Weighted Anderson clusters for the spin-½ Heisenberg dimer–plaquette chain

Each cell n ∈ ℤ has spins aₙ, bₙ, cₙ and dₙ of length ½ (ħ = 1), and

H = Σₙ [aₙ·bₙ + aₙ·cₙ + bₙ·dₙ + cₙ·dₙ + 0.5 bₙ·cₙ + 0.25 dₙ·aₙ₊₁].

Bound the ground-state energy per cell, e, by sharing each coupling among its copies in a finite cluster, equally and then optimally.

Gaps come from the printed, rounded bounds.

If the translates of K add up to H, then e is at least K's lowest level. All bounds are verified and rounded outwards. On the consecutive sites a₁, b₁, c₁, d₁, a₂ (written a₁…a₂), equal shares give

K = a₁·b₁ + a₁·c₁ + b₁·d₁ + c₁·d₁ + (1/2) b₁·c₁ + (1/4) d₁·a₂.

The sectors of K begin at −1.88574 for total spin ½ (5 multiplets), −0.849 for 3/2 (4) and 1.1875 for 5/2 (1). So e ≥ −1.8858.

On a₁…a₃, equal shares give

K = (1/2) (a₁·b₁ + a₂·b₂ + a₁·c₁ + a₂·c₂ + b₁·d₁ + b₂·d₂ + c₁·d₁ + c₂·d₂) + (1/4) (b₁·c₁ + b₂·c₂) + (1/8) (d₁·a₂ + d₂·a₃).

The sectors of K begin at −1.88282 for total spin ½ (42 multiplets), −1.400 for 3/2 (48), −0.856 for 5/2 (27), 0.142 for 7/2 (8) and 1.1875 for 9/2 (1). So e ≥ −1.8829.

The lowest multiplet has ⟨b₁·d₁⟩ = −0.499 and ⟨b₂·d₂⟩ = −0.495; ⟨c₁·d₁⟩ = −0.499 and ⟨c₂·d₂⟩ = −0.495; ⟨d₁·a₂⟩ = −0.040 and ⟨d₂·a₃⟩ = −0.090. To first order, moving part of a positive coupling to a copy with a higher mean raises the level. Optimizing and rounding gives

K = 0.02 a₁·b₁ + 0.98 a₂·b₂ + 0.02 a₁·c₁ + 0.98 a₂·c₂ + 0.34 b₁·d₁ + 0.66 b₂·d₂ + 0.34 c₁·d₁ + 0.66 c₂·d₂ + 0.25 b₁·c₁ + 0.25 b₂·c₂ + 0.16 d₁·a₂ + 0.09 d₂·a₃.

The sectors of K begin at −1.880122 for total spin ½, −1.853 for 3/2, −1.346 for 5/2, −0.553 for 7/2 and 1.1875 for 9/2. So e ≥ −1.88013. This cluster's −1.88011 in the table below uses the shares before rounding.

Matrix-product states of bond dimension χ give e ≤ −1.598 (χ = 2), −1.87973 (χ = 4) and −1.879893 (χ = 8 to 48). For 14 of the 34 clusters tried, picked by their results, the table has the lower bound with equal shares, that level's total spin, and the bound with optimized shares. A gap is the distance to −1.879893 as a fraction of |e| ≈ 1.879893.

cluster | spins | states | equal shares | total spin | gap | optimized | gap | time
a₁…a₂ | 5 | 32 | −1.8858 | ½ | 0.31% | −1.8858 | 0.31% | 0.01 s
d₁…a₃ | 6 | 64 | −1.8812 | 1 | 0.070% | −1.8812 | 0.070% | 0.01 s
a₁…c₂ | 7 | 128 | −1.8820 | ½ | 0.11% | −1.8812 | 0.070% | 0.04 s
b₁…a₃ | 8 | 256 | −1.8835 | 0 | 0.19% | −1.8812 | 0.070% | 0.05 s
a₁…a₃ | 9 | 512 | −1.8829 | ½ | 0.16% | −1.88011 | 0.012% | 0.08 s
b₁…b₃ | 9 | 512 | −2.050 | ½ | 9.0% | −1.88081 | 0.049% | 0.1 s
c₁…c₃ | 9 | 512 | −2.050 | ½ | 9.0% | −1.88081 | 0.049% | 0.1 s
d₁…d₃ | 9 | 512 | −1.8829 | ½ | 0.16% | −1.88011 | 0.012% | 0.1 s
b₁…c₃ | 10 | 1024 | −1.88032 | 1 | 0.023% | −1.88013 | 0.013% | 0.04 s
d₁…a₄ | 10 | 1024 | −1.88083 | 0 | 0.050% | −1.88005 | 0.0084% | 0.07 s
a₁…c₃ | 11 | 2048 | −1.8811 | ½ | 0.064% | −1.879991 | 0.0052% | 0.1 s
b₁…a₄ | 12 | 4096 | −1.8812 | 1 | 0.070% | −1.879952 | 0.0031% | 0.4 s
a₁…a₄ | 13 | 8192 | −1.8819 | ½ | 0.11% | −1.879942 | 0.0026% | 0.6 s
d₁…a₅ | 14 | 16384 | −1.88076 | 1 | 0.046% | −1.879925 | 0.0017% | 3 s

So −1.879925 ≤ e ≤ −1.879893. The lower bound comes from the row d₁…a₅, by a separate certificate that is not printed. On a₁…c₃ optimizing gains 0.001109. With the rest kept equal, reweighting aₙ·bₙ, aₙ·cₙ, bₙ·dₙ and cₙ·dₙ alone recovers over 99.9% of the unrounded gain; bₙ·cₙ alone, under 0.1%; dₙ·aₙ₊₁ alone, 0.1% (separate gains need not add up).

On d₁…a₅, the rounded shares below, listed from left to right, prove e ≥ −1.879935. This cluster's −1.879925 in the table above uses the shares before rounding. At the optimum, some state of the lowest level gives all copies of a term one mean. The means are uncertified.

term | copies' means at equal shares | new shares | common mean at the optimum | trial state
aₙ·bₙ | −0.50, −0.50, −0.50 | 0.15, 0.52, 0.33 | −0.499 | −0.499
aₙ·cₙ | −0.50, −0.50, −0.50 | 0.16, 0.51, 0.33 | −0.499 | −0.499
bₙ·dₙ | −0.50, −0.50, −0.50 | 0.32, 0.52, 0.16 | −0.499 | −0.499
cₙ·dₙ | −0.50, −0.50, −0.50 | 0.33, 0.51, 0.16 | −0.499 | −0.499
bₙ·cₙ | 0.25, 0.25, 0.25 | 0.17, 0.16, 0.17 | 0.250 | 0.250
dₙ·aₙ₊₁ | −0.07, −0.03, −0.03, −0.07 | 0.02, 0.1, 0.11, 0.02 | −0.040 | −0.040

Periodic rings have the uncertified energies per cell −1.8812 for 2 cells (below [−1.879925, −1.879893]), −1.879850 for 3 (above) and −1.879896 for 4 (inside).